Four-photon Rabi model with a Kerr term: can a converged truncation be trusted?

A doublet (σz = ±1, σ₊ = σ₋† = |↑⟩⟨↓|) couples to an untruncated oscillator a. In units of a's quantum,
H = a†a + 2.5σz + 0.005a†²a² + 0.005(a⁴ + a†⁴)(σ₊ + σ₋).
Among the states that H connects to |0,↓⟩ (no quanta), the lowest level seems to settle when a few are kept. Is that plateau the sector's ground energy?

Bounds are rounded outwards (lower ones down, upper ones up).

a⁴σ₊ annihilates |0,↓⟩, and a†⁴σ₊ and a†⁴σ₋ alternately generate |0,↓⟩, |4,↑⟩, |8,↓⟩, |12,↑⟩, |16,↓⟩, …. In this chain d(n) = ⟨n|H|n⟩ and β(n) = ⟨n−1|H|n⟩², counting sites from 0.
|8j,↓⟩: d(2j) = 8j − 2.5 + 0.005(8j)(8j−1) = 0.32j² + 7.96j − 2.5, β(2j) = 0.000025(8j)(8j−1)(8j−2)(8j−3).
|8j+4,↑⟩: d(2j+1) = (8j+4) + 2.5 + 0.005(8j+4)(8j+3) = 0.32j² + 8.28j + 6.56, β(2j+1) = 0.000025(8j+4)(8j+3)(8j+2)(8j+1).
Thus d = −2.5, 6.56, 5.78, 15.16, 14.7, 24.4, 24.26, 34.28, … and β = 0, 0.0006, 0.042, 0.297, 1.092, 2.907, 6.3756, 12.285, ….

Cut after sites 1, 2, 3, 4, 6 and 8, the chain gives the upper bounds −2.50006622, −2.50006626, −2.50006626, −2.50006626, −2.50006626 and −2.50006626.

Further along, a flat wave of alternating sign has about this energy:
n | (d(n) + d(n+1))/2 | β(n+1) | β(n+2) | mean d minus both √β
2 | 10.47 | 0.297 | 1.092 | 8.88
4 | 19.55 | 2.907 | 6.3756 | 15.3
10 | 50.63 | 81.4506 | 116.748 | 30.8
20 | 115.23 | 1157.7006 | 1399.134 | 43.8
40 | 292.43 | 17430.6006 | 19211.346 | 21.8
100 | 1208.03 | 656140.5006 | 682614.702 | −428
200 | 4014.03 | 10368561.0006 | 10576837.362 | −2458

Far out, d grows as 0.32j² and √β as 0.32j². Put the amplitudes 1, −1, … on the 4 sites from n = 2j, which have three links between them. The energy is (Σd − 2Σ√β)/4:
j | Σd | Σ√β ≥ | energy ≤
5 | 225.8 | 32.57 | 40.2
25 | 1669 | 639.77 | 97.4
50 | 4913 | 2478.77 | −11.1
100 | 16201 | 9756.77 | −828.1
500 | 336905 | 240780.77 | −36164.1
Its leading term is (0.32 − 6·0.32/4)j² ≈ −0.160j², which tends to −∞. So H has no lower bound in this sector, and −2.50006626 is not a ground-state energy.

Longer cuts give −2.50006626 after site 42, −63.46 after site 70 and −851 after site 140.